Interstitial ordering on the stacked triangular lattice, with a hard core, V₂, V₃, V₃′ and V₄

The infinite stacked triangular lattice consists of the integer points (x, y, z), with metric R² = x² + xy + y² + 2z². Each site has an occupation n = 0 or 1, and H = Σ V nᵢnⱼ, counting each pair once, with couplings labelled by symmetry class. No two particles may form a pair of class 1. The particles model guest atoms in the galleries of a layered host, ignoring any lower symmetry of the host.

class | R² | example | pairs per site
1 | 1 | (0,0,0) to (1,0,0) | 3
2 | 2 | (0,0,0) to (0,0,1) | 1
3 | 3 | (0,0,0) to (1,0,1), Δz = ±1 | 6
3′ | 3 | (0,0,0) to (1,1,0), Δz = 0 | 3
4 | 4 | (0,0,0) to (2,0,0) | 3

Bound the least energy per site E₀ at each filling θ from 0 to close packing, for (V₂, V₃, V₃′, V₄) = (−8, 1, 3, 4), (10, 9, 10, 6), (3, 2, 2, 1), (6, 2, 2, 1), (3, 1, 2, 1) and (3, 1, 1, 2).

With spatial averages θ = ⟨n⟩ and P = ⟨nᵢnⱼ⟩, the energy per site is E = V₂P₂ + 6V₃P₃ + 3V₃′P₃′ + 3V₄P₄. An inequality that holds in every state of a small cluster can be averaged over all the cluster's symmetry images. That makes it a linear constraint on these moments in any configuration, periodic or not. Below, a, b, c, … are the values on a cluster's sites, in order, and brackets give the classes of their pairs. Coexisting domains of two structures attain the chord between their points (θ, E). Kanamori's method proves a chord to be E₀ by writing E minus the chord as a sum of nonnegative terms.

For (−8, 1, 3, 4), E = −8P₂ + 6P₃ + 9P₃′ + 12P₄. A search of periodic cells suggests these structures, with moments (θ, P₂, P₃, P₃′, P₄):
I: the empty lattice; (0, 0, 0, 0, 0); E = 0
II: particles only where 2x − y ≡ 0 mod 7 (7-site cell); (1/7, 1/7, 0, 0, 0); E = −8/7
III: particles only where x − y ≡ 0 mod 5 (5-site cell); (1/5, 1/5, 0, 1/15, 0); E = −1
IV: particles only where x − y ≡ 0 mod 3 (3-site cell); (1/3, 1/3, 0, 1/3, 0); E = 1/3

On the pair a (0,0,0), b (0,0,1) [in class 2], L₁ = ⟨b(1−a)⟩ = θ − P₂ ≥ 0.
Chord I–II is exact, as E + 8θ = 8L₁ + 6P₃ + 9P₃′ + 12P₄ ≥ 0.
On the centred hexagon a (1,0,0), b (2,0,0), c (0,1,0), d (1,1,0), e (2,1,0), f (0,2,0), g (1,2,0) [ab, ac, ad, bd, be, cd, cf, de, df, dg, eg, fg excluded; ae, af, bc, bg, cg, ef in class 3′; ag, bf, ce in 4], the integer N = a+b+c+d+e+f+g has ⟨N⟩ = 7θ and ⟨N²⟩ = 7θ + 12P₃′ + 6P₄, so (N−1)(N−2) ≥ 0 gives L₂ = 1 − 7θ + 6P₃′ + 3P₄ ≥ 0.
Chord II–III is exact, as E − ((5/2)θ − 3/2) = 8L₁ + (3/2)L₂ + 6P₃ + (15/2)P₄ ≥ 0.
On a (0,0,0), b (1,0,0), c (2,0,0), d (0,1,0), e (1,1,0), f (0,2,0) [ab, ad, bc, bd, be, ce, de, df, ef excluded; ae, bf, cd in 3′; ac, af, cf in 4], N = a+b+c+d+e+f has ⟨N⟩ = 6θ and ⟨N²⟩ = 6θ + 6P₃′ + 6P₄, so (N−1)(N−2) ≥ 0 gives L₃ = 1 − 6θ + 3P₃′ + 3P₄ ≥ 0.
Chord III–IV is exact, as E − (10θ − 3) = 8L₁ + 3L₃ + 6P₃ + 3P₄ ≥ 0.
On (0,0,0), (2,0,0), (0,1,0) [ac excluded; bc in 3′; ab in 4], (a−b+c)(a−b+c−1) ≥ 0 gives L₄ = θ − P₃′ − P₄ ≥ 0.
Also 1/3 − θ = (1/3)L₃ + L₄, so IV is close-packed.

So at chemical potential μ the ground state has θ = 1/7 for −8 < μ < 5/2 and θ = 1/5 for 5/2 < μ < 10. A linear program at fixed θ also bounds E₀, starting from the range that the one-site moment leaves each term alone (Fréchet's inequalities). The table gives its bound at the θ of II, III and IV as larger clusters are admitted, and the worst gap there, relative to |E| = 8/7 of II.

θ | 1/7 | 1/5 | 1/3 | gap
each term alone (Fréchet) | −8/7 | −8/5 | −8/3 | 263%
plus L on ≤ 3 sites | −8/7 | −8/5 | −8/3 | 263%
plus L on ≤ 6 sites | −8/7 | −1 | 1/3 | 0
plus L on ≤ 7 sites | −8/7 | −1 | 1/3 | 0

For (10, 9, 10, 6), E = 10P₂ + 54P₃ + 30P₃′ + 18P₄. The candidates are:
I: θ = 0, E = 0
V: particles only where 3x + y + 4z ≡ 0 mod 8 (8-site cell); (1/8, 0, 0, 0, 0); E = 0
VI: particles only where x − y + 3z ≡ 0 mod 6 (6-site cell); (1/6, 0, 0, 1/18, 0); E = 5/3
VII: particles only at (0,0,0), (0,0,2), with periods (2,−1,−1), (1,1,1), (1,−2,1) (9-site cell); (2/9, 1/9, 0, 1/9, 0); E = 40/9
VIII: particles only where x − y ≡ 0 mod 4 (4-site cell); (1/4, 1/4, 0, 1/12, 1/12); E = 13/2
IV: θ = 1/3, E = 40/3

Chord I–V is exact, as E = 10P₂ + 54P₃ + 30P₃′ + 18P₄ ≥ 0.
On a (0,−1,0), b (1,−1,0), c (−1,0,0), d (0,0,0), e (1,0,0), f (−1,1,0), g (0,1,0), k (0,0,1) [ab, ac, ad, bd, be, cd, cf, de, df, dg, eg, fg excluded; dk in 2; ak, bk, ck, ek, fk, gk in 3; ae, af, bc, bg, cg, ef in 3′; ag, bf, ce in 4], N = a+b+c+d+e+f+g+k has ⟨N⟩ = 8θ and ⟨N²⟩ = 8θ + 2P₂ + 12P₃ + 12P₃′ + 6P₄, so (N−1)(N−2) ≥ 0 gives L₅ = 1 − 8θ + P₂ + 6P₃ + 6P₃′ + 3P₄ ≥ 0.
Chord V–VI is exact, as E − (40θ − 5) = 5L₅ + 5P₂ + 24P₃ + 3P₄ ≥ 0.
On a (0,0,0), b (1,0,0), c (0,1,0), d (0,0,1), e (1,0,1), f (0,1,1) [ab, ac, bc, de, df, ef excluded; ad, be, cf in 2; ae, af, bd, bf, cd, ce in 3], N = a+b+c+d+e+f has ⟨N⟩ = 6θ and ⟨N²⟩ = 6θ + 6P₂ + 12P₃, so (N−1)(N−2) ≥ 0 gives L₆ = 1 − 6θ + 3P₂ + 6P₃ ≥ 0.
Chord VI–VII is exact, as E − (50θ − 20/3) = 5L₅ + (5/3)L₆ + 14P₃ + 3P₄ ≥ 0.
On a (0,0,0), b (1,0,0), c (2,0,0), d (0,1,0), e (1,1,0), f (1,0,1) [ab, ad, bc, bd, be, ce, de excluded; bf in 2; af, cf, df, ef in 3; ae, cd in 3′; ac in 4], N = a+b+c+d+e+f has ⟨N⟩ = 6θ and ⟨N²⟩ = 6θ + 2P₂ + 8P₃ + 4P₃′ + 2P₄, so (N−1)(N−2) ≥ 0 gives L₇ = 1 − 6θ + P₂ + 4P₃ + 2P₃′ + P₄ ≥ 0.
Chord VII–VIII is exact, as E − (74θ − 12) = 2L₃ + L₅ + 9L₇ + 12P₃ ≥ 0.
Chord VIII–IV is exact, as E − (82θ − 14) = 2L₁ + 2L₃ + 12L₇ + 6P₃ ≥ 0.
So θ = 1/8 for 0 < μ < 40, θ = 1/6 for 40 < μ < 50, θ = 2/9 for 50 < μ < 74 and θ = 1/4 for 74 < μ < 82. At θ = 1/3 the linear program's bound, with Fréchet's inequalities always kept, drops from 40/3 to 13 without L₃ and 32/3 without L₇. No other single L matters there.

For (3, 2, 2, 1), E = 3P₂ + 12P₃ + 6P₃′ + 3P₄. The candidates are:
I: θ = 0, E = 0
V: θ = 1/8, E = 0
VI: θ = 1/6, E = 1/3
VII: θ = 2/9, E = 1
IV: θ = 1/3, E = 3

Chord I–V is exact, as E = 3P₂ + 12P₃ + 6P₃′ + 3P₄ ≥ 0.
Chord V–VI is exact, as E − (8θ − 1) = L₅ + 2P₂ + 6P₃ ≥ 0.
Chord VI–VII is exact, as E − (12θ − 5/3) = L₅ + (2/3)L₆ + 2P₃ ≥ 0.
Chord VII–IV is exact, as E − (18θ − 3) = 3L₇ ≥ 0.
So θ = 1/8 for 0 < μ < 8, θ = 1/6 for 8 < μ < 12 and θ = 2/9 for 12 < μ < 18. At θ = 1/3 the linear program's bound drops from 3 to 7/3 without L₇. No other single L matters there.

For (6, 2, 2, 1), E = 6P₂ + 12P₃ + 6P₃′ + 3P₄. The candidates are:
I: θ = 0, E = 0
V: θ = 1/8, E = 0
VI: θ = 1/6, E = 1/3
IX: particles only where x − 2y − z ≡ 0 mod 5 (5-site cell); (1/5, 0, 1/30, 1/15, 0); E = 4/5
X: particles only at (0,0,0), with periods (1,0,1), (1,0,−1), (0,2,0) (4-site cell); (1/4, 0, 1/12, 0, 1/4); E = 7/4
XI: particles only where x − y + z ≡ 0 mod 3 (3-site cell); (1/3, 0, 1/6, 1/3, 0); E = 4

Chord I–V is exact, as E = 6P₂ + 12P₃ + 6P₃′ + 3P₄ ≥ 0.
Chord V–VI is exact, as E − (8θ − 1) = L₅ + 5P₂ + 6P₃ ≥ 0.
Chord VI–IX is exact, as E − (14θ − 2) = L₅ + L₆ + 2P₂ ≥ 0.
Chord IX–X is exact, as E − (19θ − 3) = L₂ + 2L₆ ≥ 0.
On a (0,0,0), b (1,0,0), c (2,0,0), d (0,1,0), e (1,1,0) [ab, ad, bc, bd, be, ce, de excluded; ae, cd in 3′; ac in 4], N = a+b+c+d+e has ⟨N⟩ = 5θ and ⟨N²⟩ = 5θ + 4P₃′ + 2P₄, so (N−1)(N−2) ≥ 0 gives L₈ = 1 − 5θ + 2P₃′ + P₄ ≥ 0.
Chord X–XI is exact, as E − (27θ − 5) = 2L₆ + 3L₈ ≥ 0.
So θ = 1/8 for 0 < μ < 8, θ = 1/6 for 8 < μ < 14, θ = 1/5 for 14 < μ < 19 and θ = 1/4 for 19 < μ < 27. At θ = 1/3 the linear program's bound drops from 4 to 3 without L₆ and 10/3 without L₈. No other single L matters there.

For (3, 1, 2, 1), E = 3P₂ + 6P₃ + 6P₃′ + 3P₄. The candidates are:
I: θ = 0, E = 0
V: θ = 1/8, E = 0
IX: θ = 1/5, E = 3/5
X: θ = 1/4, E = 5/4
XI: θ = 1/3, E = 3

Chord I–V is exact, as E = 3P₂ + 6P₃ + 6P₃′ + 3P₄ ≥ 0.
Chord V–IX is exact, as E − (8θ − 1) = L₅ + 2P₂ ≥ 0.
Chord IX–X is exact, as E − (13θ − 2) = L₂ + L₆ ≥ 0.
Chord X–XI is exact, as E − (21θ − 4) = L₆ + 3L₈ ≥ 0.
So θ = 1/8 for 0 < μ < 8, θ = 1/5 for 8 < μ < 13 and θ = 1/4 for 13 < μ < 21. At θ = 1/3 the linear program's bound drops from 3 to 5/2 without L₆ and 7/3 without L₈. No other single L matters there.

For (3, 1, 1, 2), E = 3P₂ + 6P₃ + 3P₃′ + 6P₄. The candidates are:
I: θ = 0, E = 0
V: θ = 1/8, E = 0
VI: θ = 1/6, E = 1/6
IX: θ = 1/5, E = 2/5
XI: θ = 1/3, E = 2

Chord I–V is exact, as E = 3P₂ + 6P₃ + 3P₃′ + 6P₄ ≥ 0.
Chord V–VI is exact, as E − (4θ − 1/2) = (1/2)L₅ + (5/2)P₂ + 3P₃ + (9/2)P₄ ≥ 0.
Chord VI–IX is exact, as E − (7θ − 1) = (1/2)L₅ + (1/2)L₆ + P₂ + (9/2)P₄ ≥ 0.
Chord IX–XI is exact, as E − (12θ − 2) = L₃ + L₆ + 3P₄ ≥ 0.
So θ = 1/8 for 0 < μ < 4, θ = 1/6 for 4 < μ < 7 and θ = 1/5 for 7 < μ < 12. At θ = 1/3 the linear program's bound drops from 2 to 3/2 without L₆. No other single L matters there.

The searches whose results were kept took 0.06 s, with candidate clusters and inequalities already listed.